Sturmian bounds for H₉⁸⁺ as a piece of the square lattice

Nuclei 1–9, each of charge 1, are fixed in the xy plane at (0,1), (1,0), (1,1), (1,2), (2,1), (3,0), (3,1), (3,2) and (4,1), in units of 0.8. An electron in ℝ³, at distances r₁, …, r₉ from them, has H = −½Δ − 1/r₁ − … − 1/r₉ in atomic units. We enclose its ground energy E.

Bounds are rounded outwards (lower ones down, upper ones up), and the ratios Mv/v up for E's lower bound and down for its upper one. Gaps and percentages of −E come from the printed bounds.

The point group D₂h makes the sites within {1,9}, {2,4,6,8} and {3,7} equivalent. The table gives the distances Rᵢⱼ, the potential of the other charges Zⱼ, and ⟨H⟩ (rounded up) in each nucleus's own 1s orbital. Distances, overlaps and matrices are shown rounded, but used unrounded.
site | to 1,9 | to 2,4,6,8 | to 3,7 | to 5 | Σ Zⱼ/Rᵢⱼ | 1s energy
1 | 3.2 | 1.13 (×2), 2.53 (×2) | 0.8, 2.4 | 1.6 | 5.16 | −4.71
2 | 1.13, 2.53 | 1.6 (×2), 2.26 | 0.8, 1.79 | 1.13 | 5.66 | −5.11
3 | 0.8, 2.4 | 0.8 (×2), 1.79 (×2) | 1.6 | 0.8 | 7.16 | −5.67
5 | 1.6 (×2) | 1.13 (×4) | 0.8 (×2) | – | 7.29 | −5.96
Site 5 gives E ≤ −5.96, and merging all 9 units of charge gives E ≥ −40.5.

In the inner product of −½Δ + k²/2, k/rᵢ = Σₙ Pᵢₙ/n, where Pᵢₙ projects on the n² Sturmians of shell n about site i (hydrogen orbitals, all with exponent k). So H ≥ −k²/2 exactly when K = Σ ZᵢPᵢₙ/n is at most k (Birman–Schwinger). Past shell N, replacing 1/n by 1/(N+1) raises K and gives a lower bound on E, while replacing it by 0 gives an upper bound. As Σₙ Pᵢₙ = 1, either leaves a finite matrix.

For N = 1, K ≤ 4.5 + ½Σ ZᵢPᵢ₁, and that sum's nonzero eigenvalues are those of Mᵢⱼ = S(Rᵢⱼ)Zⱼ, with the overlap S(R) = (1+kR)e^(−kR). For a positive v, the top one lies between the least and greatest (Mv)ᵢ/vᵢ (Collatz–Wielandt). At k = 5.2, S(0.8) = 0.081, S(1.13) = 0.019, S(1.6) = 0.0023, S(1.79) = 0.00094 and the rest are under 0.0005. Here are M, with its columns summed over equivalent sites, and a v:
M | 1,9 | 2,4,6,8 | 3,7 | 5 | v | Mv/v
1 | 1.000 | 0.038 | 0.081 | 0.002 | 1 | 1.122
2 | 0.019 | 1.005 | 0.081 | 0.019 | 1 | 1.125
3 | 0.081 | 0.163 | 1.002 | 0.081 | 1 | 1.327
5 | 0.005 | 0.077 | 0.161 | 1 | 1 | 1.243
So K ≤ 4.5 + 1.327/2 ≤ 5.2, and E ≥ −13.52.
For the upper bound, K ≥ Σ ZᵢPᵢ₁. At k = 2.45, S(0.8) = 0.417, S(1.13) = 0.236, S(1.6) = 0.098, S(1.79) = 0.067, S(2.26) = 0.026, S(2.4) = 0.019, S(2.53) = 0.015 and S(3.2) = 0.0035. Here are M, with its columns summed over equivalent sites, and a v:
M | 1,9 | 2,4,6,8 | 3,7 | 5 | v | Mv/v
1 | 1.003 | 0.501 | 0.436 | 0.098 | 6 | 2.494
2 | 0.251 | 1.221 | 0.484 | 0.236 | 7 | 2.497
3 | 0.436 | 0.968 | 1.098 | 0.417 | 10 | 2.495
5 | 0.195 | 0.944 | 0.834 | 1 | 11 | 2.465
So K reaches 2.465 ≥ 2.45, and E ≤ −3.00125.

More shells, with k tuned, give these bounds in interval arithmetic. Only functions invariant under D₂h are needed, as the ground state is positive.
N | functions | tail 9/(N+1) | lower | upper | gap/(−E) | time
1 | 4 | 9/2 | −13.1 | −3.0 | 138% | 20 ms
2 | 12 | 3 | −8.59 | −4.79 | 52% | 10 ms
3 | 29 | 9/4 | −7.67 | −6.11 | 21% | 20 ms
4 | 54 | 9/5 | −7.44 | −6.86 | 7.9% | 20 ms
6 | 144 | 9/7 | −7.359 | −7.274 | 1.2% | 30 ms
8 | 300 | 1 | −7.348 | −7.324 | 0.33% | 60 ms
12 | 882 | 9/13 | −7.3430 | −7.3372 | 0.079% | 0.6 s
16 | 1944 | 9/17 | −7.3419 | −7.3392 | 0.037% | 3.6 s
From N = 8 to 16 the gap falls like N^−3.2. The upper bound passes site 5's −5.96 by N = 3. An uncertified Ritz calculation in 387 Gaussians gives −7.3407.

A cut only misprices the weight beyond it. Here, uncertified, are the N = 16 trial state's weights ⟨Pᵢₙ⟩ in percent, the Gaussians' ⟨1/rᵢ⟩ = −∂E/∂Zᵢ, and the same derivative of the N = 2 lower bound.
site | n=1 | 2 | 3 | 4 | 5 | 6 | n>6 | ⟨1/rᵢ⟩ | at N=2
1 | 2.9 | 12.0 | 24.1 | 25.1 | 17.5 | 10.3 | 8.1 | 0.693 | 1.22
2 | 7.3 | 22.9 | 33.4 | 22.8 | 8.9 | 2.6 | 2.1 | 0.895 | 1.29
3 | 24.3 | 31.5 | 23.8 | 12.8 | 5.2 | 1.2 | 1.2 | 1.24 | 1.75
5 | 41.4 | 38.8 | 16.8 | 1.9 | 0.7 | 0.1 | 0.3 | 1.58 | 1.80
So ⟨−½Δ⟩ ≈ −7.341 + 2×0.693 + 4×0.895 + 2×1.24 + 1.58 ≈ 1.7. Cutting only some sites from 12 shells to 2 drops the lower bound from −7.343 to −7.787 for {2,4,6,8} (6.0% of −E), −7.741 for {1,9} (5.4%), −7.460 for {3,7} (1.6%) and −7.353 for {5} (0.14%).

Multiplying every length by t, at N = 12, with the nuclear repulsion U ≥ 27.29/t:
t | E | gap/(−E) | E + U at least
0.25 | [−18.8728, −18.8697] | 0.016% | 90.2
0.5 | [−12.2016, −12.1976] | 0.033% | 42.3
0.75 | [−9.1293, −9.1244] | 0.054% | 27.2
1 | [−7.3430, −7.3372] | 0.079% | 19.9
1.25 | [−6.1683, −6.1612] | 0.12% | 15.6
1.5 | [−5.3341, −5.3257] | 0.16% | 12.8
2 | [−4.225, −4.213] | 0.28% | 9.42
E rises with t (Lieb–Simon), so each row's lower bound holds out to the next, starting from −40.5 at t = 0. That keeps E + U above hydrogen's −0.5 for all t ≤ 2.